A nuclear rotor with two frozen quasiparticles at spin 17: bounds from sums of squares

A rigid core with rotational constants a_k = 4, 4, 1 carries a fixed angular momentum j = (11/2, 0, 11/2). Its energy is Σ a_k (S_k − j_k)², less the constant 151.25. On the 35 states of S = 17, with [S_x, S_y] = iS_z,
H = 4 S_x² + 4 S_y² + S_z² − 44 S_x − 11 S_z.
Bound the lowest eigenvalue E.

Bounds are rounded outwards (lower ones down, upper ones up). Gaps and percentages come from the printed numbers, unless stated otherwise.

A coherent state along the unit vector n has ⟨S_x²⟩ = 280.5 n_x² + 8.5, so ⟨H⟩ = 1122 n_x² + 1122 n_y² + 280.5 n_z² − 748 n_x − 187 n_z + 76.5. At n = (0.396, 0, √0.843184), E ≤ 21.040. At the unrounded minimum the curvatures of ⟨H⟩/S are 95.421 and 110.98, so harmonic fluctuations would lower its 21.0396 by (√110.98 − √95.421)²/4, to 20.8928 (uncertified). With m the projection on the unrounded best n, the states m = 16 and 15 lie 103 and 202 above m = 17, and |⟨17|H|15⟩| ≈ 5.58. Mixing m ≥ 15 gives E ≤ 20.8847 and m ≥ 13 gives E ≤ 20.8829.

Berezin–Lieb. H is an integral over coherent-state projectors, which resolve the identity, of a function found by S_x → 18 n_x and S_x² → 18·18.5 n_x² − 9. So E is at least that function's minimum on the sphere. The function is 1332 n_x² + 1332 n_y² + 333 n_z² − 792 n_x − 198 n_z − 81. Adding −227.106 (n² − 1) and completing squares, E ≥ −81 + 227.106 − 396²/1104.894 − 99²/105.894 ≥ −88.378.

Real squares. Adding −0.66 times the Casimir S_x² + S_y² + S_z² = 306 gives H − 201.96 = 3.34 S_x² + 3.34 S_y² + 0.34 S_z² − 44 S_x − 11 S_z. Completing each square, E ≥ 201.96 − 22²/3.34 − 5.5²/0.34 ≥ −31.921. Equality would need the sharp values S_x ≈ 6.59, S_y = 0 and S_z ≈ 16.2, against ΔS_x ΔS_y ≥ |⟨S_z⟩|/2 ≈ 8.1.

Complex squares are positive too, and bring in the commutators:
A = 3.2492 S_x + 3.2261 iS_y − 21.94645, A†A = 10.55730064 S_x² + 10.40772121 S_y² − 142.61681068 S_x − 10.48224412 S_z + 481.6466676025,
B = 0.2492 S_z − 0.1071 iS_y − 3.88695, B†B = 0.01147041 S_y² + 0.06210064 S_z² − 0.02668932 S_x − 1.93725588 S_z + 15.1083803025.
With −0.7508 times the Casimir,
H − 229.7448 = 3.2492 S_x² + 3.2492 S_y² + 0.2492 S_z² − 44 S_x − 11 S_z = A†A/3.2492 + B†B/0.2492 + r S_y² − 21.94645²/3.2492 − 3.88695²/0.2492,
where r = 3.2492 − 3.2261²/3.2492 − 0.1071²/0.2492 ≈ 6.8×10⁻⁶ > 0. So E ≥ 229.7448 − 21.94645²/3.2492 − 3.88695²/0.2492 ≥ 20.88180.

Diagonalization gives E ≤ 20.882806, which is about 0.157 below the best coherent state's 21.0396. Gaps are shares of that 0.157. The ground state's unrounded moments give ⟨A†A/3.2492⟩ ≈ 2.2×10⁻⁵, ⟨B†B/0.2492⟩ ≈ 0.00092 and ⟨r S_y²⟩ ≈ 5.4×10⁻⁵. The harmonic estimate is too high by 6.4%. The best sums of squares of polynomials of degree d in the spin give these bounds, beside the (uncertified) moments of their dual solutions. Each row has its own certificate, which isn't printed, so d = 1 can beat the rounded squares above.
d | operators | E ≥ | gap | ⟨S_x²⟩ | ⟨S_y²⟩ | ⟨S_z²⟩ | ⟨S_x⟩ | ⟨S_z⟩ | time
1 | 4 | 20.881861 | 0.60% | 53.37 | 7.86 | 244.78 | 6.75 | 15.60 | 20 ms
2 | 9 | 20.882805 | 0.00064% | 53.36 | 7.86 | 244.78 | 6.75 | 15.60 | 50 ms
exact | – | 20.882805 | – | 53.36 | 7.86 | 244.78 | 6.75 | 15.60 | –

For other spins, with the linear terms multiplied by S/17, the energy, that scale and each method's gap are below. The row S = 17 uses the figures above, and the others unrounded ones.
S | E ≤ | scale | Berezin–Lieb | real squares | d = 1 | d = 2
4 | 12.549 | 0.0622 | 45045% | 19697% | 2328% | 0.88%
17/2 | 21.140 | 0.0909 | 61748% | 28910% | 0.83% | ≤0.01%
17 | 20.883 | 0.157 | 69593% | 33633% | 0.60% | 0.00064%
34 | −44.222 | 0.292 | 73763% | 36231% | 0.34% | ≤0.01%
68 | −432.770 | 0.564 | 75836% | 37557% | 0.18% | ≤0.01%